The best order of 5 unequal inverse-square repellers in a linear harmonic trap

5 classical particles move on the x axis: 4 of kind A (charge q = 1, trap energy 0.5x² − 0.1x) and 1 of kind B (charge q = 1, trap energy 0.5x² − 0.2x). A pair at distance r adds qq′/r². Find the order in the ground state, and enclose its energy E₀.

Bounds, including the cost of other orders, are rounded outwards (lower ones down, upper ones up), and the closest rival's energy down and its slack up. Percentages come from the printed bounds.

In a fixed order each pair energy is convex in x′ − x, so it lies above its tangent at trial positions, a constant force 2qq′/r³. The particles then decouple. With G the net force on one from the others and the linear term, minimizing kx²/2 − Gx, where k = q, gives E ≥ E_trial − Σ (kx − G)²/(2k) for that whole order. Take AAAAB at −1.91, −0.84, 0.12, 1.08, 2.15. For each later particle, a row gives the distance, the pair energy and the force on that particle.
A₁ | 1.07, 0.873439, 1.633 | 2.03, 0.242665, 0.239 | 2.99, 0.111856, 0.075 | 4.06, 0.060666, 0.03
A₂ | 0.96, 1.085069, 2.261 | 1.92, 0.271267, 0.283 | 2.99, 0.111856, 0.075
A₃ | 0.96, 1.085069, 2.261 | 2.03, 0.242665, 0.239
A₄ | 1.07, 0.873439, 1.633
particle | G | kx | slack
A₁ | −1.877 | −1.91 | 0.000545
A₂ | −0.886 | −0.84 | 0.00106
A₃ | 0.1 | 0.12 | 0.000200
A₄ | 1.086 | 1.08 | 1.80×10⁻⁵
B₅ | 2.177 | 2.15 | 0.000365
The rows' pair energies sum to 1.288626 + 1.468192 + 1.327734 + 0.873439, and the trap adds 4.803500. The minimum for AAAAB is therefore in [9.7593, 9.7615].

trial for AAAAB | lower | upper | gap/E₀
equal spacing 1 from −1.9, matched to the equilibrium | 9.17 | 9.80 | 6.5%
equilibrium rounded to 0.1 | 9.20 | 9.79 | 6.0%
equilibrium rounded to 0.01 | 9.7593 | 9.7615 | 0.023%
equilibrium rounded to 0.001 | 9.761261 | 9.761275 | 0.00014%

The closest rival, AAABA, taken at −1.91, −0.84, 0.12, 1.09, 2.14, has the unbalanced forces 0.034, −0.042, 0.046, −0.074, 0.036, so it can't go below its energy less its slack, 9.868 − 0.006 = 9.862. Certifying all 5 orders at their equilibria, in interval arithmetic, took under 0.01 s.
rank | order | spacings | E, at least
1 | AAAAB | 1.06, 0.96, 0.96, 1.07 | 9.761273
2 | AAABA | 1.06, 0.96, 0.97, 1.06 | 9.867
3 | AABAA | 1.06, 0.96, 0.95, 1.06 | 9.963
4 | ABAAA | 1.07, 0.95, 0.96, 1.06 | 10.059
5 | BAAAA | 1.05, 0.95, 0.96, 1.06 | 10.165
The first equilibrium's energy is at most 9.761274. So 9.761273 ≤ E₀ ≤ 9.761274, and the ground state is AAAAB. Any other order costs at least 0.10 more, about 1.0% of E₀.